A Landau-level droplet of seven bosons at L = 29 with contact repulsion: bounds from smaller clusters

Seven bosons in the plane are restricted to one Landau level, with orbitals of angular momentum 0, 1, 2, … and total angular momentum L = 29, which leaves 1,579 states. A pair of relative angular momentum m (even) has the energy V_m = 1 at m = 0 and 0 beyond. Bound the least interaction energy E.

Bounds are rounded outwards (lower ones down, upper ones up). Gaps come from the printed numbers.

The energy is Σ V_m n_m, where n_m ≥ 0 is the mean number of pairs with that m, so conditions on the n_m bound it from below. The m of the 21 pairs sum to 7/2 times the part of L that isn't in the centre of mass, so Σ m n_m ≤ 7·29/2 = 101.5, a mean m ≤ 29/6. That allows n₂ = 21, so it gives only E ≥ 0.

The guiding-centre structure factor at wave number √x is a mean square. Averaged over directions, that says S(x) = 3.5 exp(x/2) + Σ n_m L_m(x) ≥ 0, with Laguerre's L_m. With the first term rounded up, that optimum has S(1.5) ≈ 7.41 + 21·(−0.875) ≈ −11.0. Imposing it at 19 points up to x = 5 moves the optimum to n₂ ≈ 12.85, n₆ ≈ 1.32, n₈ ≈ 5.99, n₁₆ ≈ 0.159 and n₁₈ ≈ 0.680, and gains nothing.

Clusters give another bound. Let e_k(M) be the least energy of k particles with angular momentum M. Any k of the seven have the same energy per pair as the whole, and a mean internal M ≤ 29(k − 1)/6, so the lower convex hull of e_k over all M ≤ 29 bounds that energy. Only M near the mean are listed, but the hull also takes in the others, bounded by diagonalization or by the hull for k − 1.
k = 3, mean M ≤ 29/3: the bound on e₃(6) is already 0, so there is no gain.
k = 4, mean M ≤ 29/2: the bound on e₄(12) is already 0, so there is no gain.
k = 5, mean M ≤ 58/3: for M = 15 to 24, e₅ ≥ 0.6294, 0.6294, 0.6294, 0.6294, 0.6294, 0, 0, 0, 0, 0. The hull rests on M = 15 and 20, so E ≥ (21/10)·[(2/15)·0.6294 + (13/15)·0] ≥ 0.17.
k = 6, mean M ≤ 145/6: for M = 20 to 29, e₆ ≥ 1.1409, 1.1409, 1.1409, 1.1409, 0.6185, 0.6185, 0.6185, 0.6185, 0.6185, 0.6185. The hull rests on M = 24, so E ≥ (21/15)·0.6185 ≥ 0.86.

From above, the best single configuration, in the orbitals 0² 4⁴ 13¹ (exponents are occupations), has n₀, n₂, …, n₁₄ ≈ 3.79, 8.07, 2.20, 2.28, 2.76, 0.14, 0.58, 0.49 and, from all its unrounded n_m, E ≤ 3.79. Diagonalization gives 1.67, 7.98, 3.00, 3.47, 2.24, 1.22, 0.77, 0.37 and E ≤ 1.68, with one unit of L in the centre of mass.
bound | largest matrix | E ≥ | gap/1.68 | time
pairs | 1 | 0.00 | 100% | –
pairs and S(x) | 1 | 0.00 | 100% | 6 ms
k = 3 | 24 | 0.00 | 100% | 10 ms
k = 4 | 94 | 0.00 | 100% | 20 ms
k = 5 | 333 | 0.17 | 90% | 60 ms
k = 6 | 1057 | 0.86 | 49% | 1 s

For L = 26 to 31, the best of these methods, rerun at each L, put E in [1.29, 2.03], [1.14, 1.82], [0.98, 1.68], [0.86, 1.68], [0.72, 1.10], [0.60, 1.10].